Quantum Max Cut on a graph with 7 vertices and 9 edges

On 7 qubits, hᵢⱼ = (1 − SWAPᵢⱼ)/2 projects on a singlet. Bound the top eigenvalue λ of Σ hᵢⱼ over the 9 edges 1–2, 2–3, 2–4, 2–7, 4–5, 4–6, 5–6, 5–7, 6–7.

Bounds are rounded outwards (lower ones down, upper ones up). Percentages come from the printed bounds, and the share of λ that the matching achieves is rounded down.

Any state's score bounds λ from below. A maximum cut, {1,3,4,7} | {2,5,6}, misses 5–6, and scores 8/2 as a product state. Singlets on the matching 2–3, 4–6, 5–7 leave 1/4 on the other edges, and score 3 + 6/4 = 4.5.

From above, a star of d edges has Σh ≤ (d+1)/2, so the positive parts of 2⟨h⟩ − 1 form a fractional matching. Its dual, yᵢ + yⱼ ≥ 1 with y = 1 on {2} and 1/2 on {4,5,6,7} (0 elsewhere), gives λ ≤ (9 + 3)/2 = 6.

Squares of Hermitian operators are nonnegative, and expand by h² = h and {hᵢⱼ, hᵢₖ} = (hᵢⱼ + hᵢₖ − hⱼₖ)/2. Images are under the 8 symmetries generated by (5 6), (4 7) and (1 3).
  (4 − 2(h₁₂ + h₂₃) − (h₂₄ + h₂₇))² = 16 − 8(h₁₂ + h₂₃) − 4.5(h₂₄ + h₂₇) − 2h₁₃ − (h₁₄ + h₁₇ + h₃₄ + h₃₇) − 0.5h₄₇, weight 26
  (9 − 3h₂₄ − 5(h₄₅ + h₄₆))² = 81 − 30h₂₄ − 45(h₄₅ + h₄₆) − 7.5(h₂₅ + h₂₆) − 12.5h₅₆, weight 3, 2 images
  (3 − 2(h₄₅ + h₄₆ + h₅₆))² = 9 − 6(h₄₅ + h₄₆ + h₅₆), weight 12, 2 images
The weighted sum is ≥ 0, with constant 26×16 + 2×3×81 + 2×12×9 = 1118. Dropping non-edges, each coefficient of −h should reach 207:
  1–2, 2–3: 26×8 = 208
  2–4, 2–7: 26×4.5 + 3×30 = 207
  4–5, 4–6, 5–7, 6–7: 3×45 + 12×6 = 207
  5–6: 2×3×12.5 + 2×12×6 = 219
So λ ≤ 1118/207 < 5.4010.

Diagonalization certifies 5.25636 ≤ λ ≤ 5.25637. Measured from the lower end, the stars are 14% off and these squares 2.8%. At level k of a hierarchy, a semidefinite program finds the best sum of squares of degree-k polynomials in Paulis or swaps:
  Pauli level 1 (9 moments): λ ≤ 7.5001, 43% off
  swap level 1 (36 moments): λ ≤ 5.2697, 0.25% off
  Pauli level 2 (36 moments): λ ≤ 5.2609, 0.086% off
  swap level 2 (59 moments, 0.2 s): λ ≤ 5.25637, <0.001% off

Uncertified ⟨h⟩ at swap level 1 (in brackets, the top eigenstate), for one edge of each symmetry class: 0.69 (0.69) on 1–2, 0.51 (0.50) on 2–4, 0.72 (0.72) on 4–5, 0.001 (0.00) on 5–6.

Total spin 7/2 scores 0. For each lower total spin S, the top eigenvalue, and its bound from swap level 1 with ⟨hS²⟩ = S(S+1)⟨h⟩ imposed:
  S = 5/2, irrep [6,1], dimension 7 − 1 = 6: x/2 ≈ 2.841, where x³ − 10x² + 27x − 14 = 0; bound 2.841
  S = 3/2, irrep [5,2], dimension 21 − 7 = 14: 4.551; bound 4.576
  S = 1/2, irrep [4,3], dimension 35 − 21 = 14: x/2 ≈ 5.256, where x⁴ − 26x³ + 235x² − 854x + 1000 = 0; bound 5.270
Only S = 1/2 has a bound reaching λ.

By the printed squares alone, the matching achieves 4.5/5.4010 ≥ 83.3% of λ.